The fourth gap of the optical superlattice −6 cos 2x + 10 cos 4x − 12 cos 8x

An atom on the infinite line has H = −d²/dx² + V with V = −6 cos 2x + 10 cos 4x − 12 cos 8x, of period π, in recoil units. Bound the gap between bands 4 and 5.

Bounds are rounded outwards (lower ones down, upper ones up). Percentages, and bounds on the gap for this V, come from the printed numbers.

V is even, so by Floquet theory gap n lies between the levels aₙ and bₙ that grow out of cos nx and sin nx. Here they are a₄ and b₄, of period π. Subdividing the period proves V ≥ v = −22.1, against −28 from the amplitudes alone.

a₄ is the third level among 1, cos 2x, cos 4x, …, where
V × 1 = −6 cos 2x + 10 cos 4x − 12 cos 8x
V cos 2x = −3 + 5 cos 2x − 3 cos 4x − cos 6x − 6 cos 10x
V cos 4x = 5 − 3 cos 2x − 6 cos 4x − 3 cos 6x + 5 cos 8x − 6 cos 12x
V cos 6x = −cos 2x − 3 cos 4x − 3 cos 8x + 5 cos 10x − 6 cos 14x
V cos 8x = −6 + 5 cos 4x − 3 cos 6x − 3 cos 10x + 5 cos 12x − 6 cos 16x
Twice the mean of f(H − E)g, for f and g up to cos 8x, is the matrix

  [−2E, −6, 10, 0, −12]
  [−6, 9 − E, −3, −1, 0]
  [10, −3, 10 − E, −3, 5]
  [0, −1, −3, 36 − E, −3]
  [−12, 0, 5, −3, 64 − E]

At E = 16.45 its pivots in Gaussian elimination (exact in sign) are −32.9, −6.36, 0.250, −0.345 and 160. As three are negative, min–max gives a₄ < 16.45. On the omitted waves H − E ≥ q² + v − E, where q ≥ 10 is the wave number. So the Schur complement is at least the matrix minus Σ uuᵀ/(q² + v − E), with u each wave's column of couplings. For the lower bound take E = 16.05:

omitted | u | denominator
cos 10x | (0, −6, 0, 5, −3) | 100 − 22.1 − 16.05 = 61.85
cos 12x | (0, 0, −6, 0, 5) | 144 − 22.1 − 16.05 = 105.85
cos 14x | (0, 0, 0, −6, 0) | 196 − 22.1 − 16.05 = 157.85
cos 16x | (0, 0, 0, 0, −6) | 256 − 22.1 − 16.05 = 217.85

The entries that change are
(2, 2): −7.05 − 36/61.85 ≈ −7.6321
(2, 4): −1 + 30/61.85 ≈ −0.5150
(2, 5): 0 − 18/61.85 ≈ −0.2910
(3, 3): −6.05 − 36/105.85 ≈ −6.3901
(3, 5): 5 + 30/105.85 ≈ 5.2834
(4, 4): 19.95 − 25/61.85 − 36/157.85 ≈ 19.3177
(4, 5): −3 + 15/61.85 ≈ −2.7575
(5, 5): 47.95 − 9/61.85 − 25/105.85 − 36/217.85 ≈ 47.4031

The pivots become −32.1, −6.51, 0.367, 0.714 and 45.0. As only two are negative, a₄ ≥ 16.05.

b₄ is the second level among sin 2x, sin 4x, sin 6x, …, where
V sin 2x = −5 sin 2x − 3 sin 4x + 11 sin 6x − 6 sin 10x
V sin 4x = −3 sin 2x + 6 sin 4x − 3 sin 6x + 5 sin 8x − 6 sin 12x
V sin 6x = 11 sin 2x − 3 sin 4x − 3 sin 8x + 5 sin 10x − 6 sin 14x
V sin 8x = 5 sin 4x − 3 sin 6x − 3 sin 10x + 5 sin 12x − 6 sin 16x
V sin 10x = −6 sin 2x + 5 sin 6x − 3 sin 8x − 3 sin 12x + 5 sin 14x − 6 sin 18x
Up to sin 10x the matrix is

  [−1 − E, −3, 11, 0, −6]
  [−3, 22 − E, −3, 5, 0]
  [11, −3, 36 − E, −3, 5]
  [0, 5, −3, 64 − E, −3]
  [−6, 0, 5, −3, 100 − E]

At E = 20.96 its pivots are −22.0, 1.45, 6.57, 1.89 and −33.9. As two are negative, b₄ < 20.96. For the lower bound take E = 20.54:

omitted | u | denominator
sin 12x | (0, −6, 0, 5, −3) | 144 − 22.1 − 20.54 = 101.36
sin 14x | (0, 0, −6, 0, 5) | 196 − 22.1 − 20.54 = 153.36
sin 16x | (0, 0, 0, −6, 0) | 256 − 22.1 − 20.54 = 213.36
sin 18x | (0, 0, 0, 0, −6) | 324 − 22.1 − 20.54 = 281.36

The entries that change are
(2, 2): 1.46 − 36/101.36 ≈ 1.10483
(2, 4): 5 + 30/101.36 ≈ 5.29597
(2, 5): 0 − 18/101.36 ≈ −0.17758
(3, 3): 15.46 − 36/153.36 ≈ 15.22526
(3, 5): 5 + 30/153.36 ≈ 5.19562
(4, 4): 43.46 − 25/101.36 − 36/213.36 ≈ 43.04463
(4, 5): −3 + 15/101.36 ≈ −2.85201
(5, 5): 79.46 − 9/101.36 − 25/153.36 − 36/281.36 ≈ 79.08024

The pivots become −21.5, 1.52, 7.35, 2.47 and 17.6. As only one is negative, b₄ ≥ 20.54.

So 4.09 ≤ b₄ − a₄ ≤ 4.91. With other numbers of waves in each sector:

waves | a₄ | b₄ | uncertainty/gap | time
3 | [13.6, 16.6] | [20.1, 21.5] | 99% | 3 ms
4 | [16.04, 16.45] | [20.53, 20.98] | 19% | 3 ms
5 | [16.05, 16.45] | [20.54, 20.96] | 18% | 3 ms
6 | [16.12, 16.29] | [20.612, 20.630] | 4.2% | 2 ms
7 | [16.1475, 16.1527] | [20.6139, 20.6178] | 0.20% | 2 ms
8 | [16.14808, 16.14853] | [20.61419, 20.61459] | 0.019% | 2 ms
9 | [16.14808, 16.14848] | [20.61420, 20.61451] | 0.016% | 2 ms
10 | [16.14811, 16.14822] | [20.6142176, 20.6142256] | 0.0026% | 3 ms
11 | [16.1481155, 16.1481185] | [20.6142179, 20.6142194] | 0.00010% | 2 ms

The gap therefore lies in [4.4660994, 4.4661039]. Against b₄ ≈ 20.6142, the upper bound from five waves, 20.9518, is 0.3376 too high and the lower one, 20.5464, is 0.0678 too low. Using the smallest denominator throughout would leave it 0.0754 too low. Aronszajn's projection of V − v on the same waves leaves it 0.0551 too low.

Perturbatively, a₄ − b₄ is about twice the amplitude for scattering from wave number −4 to 4. Keeping only forward steps:
−4 → −2 → 0 → 2 → 4: (−3)×(−3)×(−3)×(−3)/(12×16×12) ≈ 0.03516
−4 → −2 → 0 → 4: (−3)×(−3)×5/(12×16) ≈ 0.2344
−4 → −2 → 2 → 4: (−3)×5×(−3)/(12×12) ≈ 0.3125
−4 → 0 → 2 → 4: 5×(−3)×(−3)/(16×12) ≈ 0.2344
−4 → 0 → 4: 5×5/16 ≈ 1.563
−4 → 4: −6
Twice their sum is about −7.24, which is 1.62 times the true value.

Changing one amplitude:

amplitude of cos 8x | a₄ − b₄
12 | [12.4, 12.5]
0 | [3.56, 3.57]
−6 | [−0.510, −0.509]
−12 | [−4.47, −4.46]
−24 | [−12.9, −12.8]
−36 | [−22.1, −22.0]

The change of sign proves that gap 4 closes for some amplitude between −6 and 0.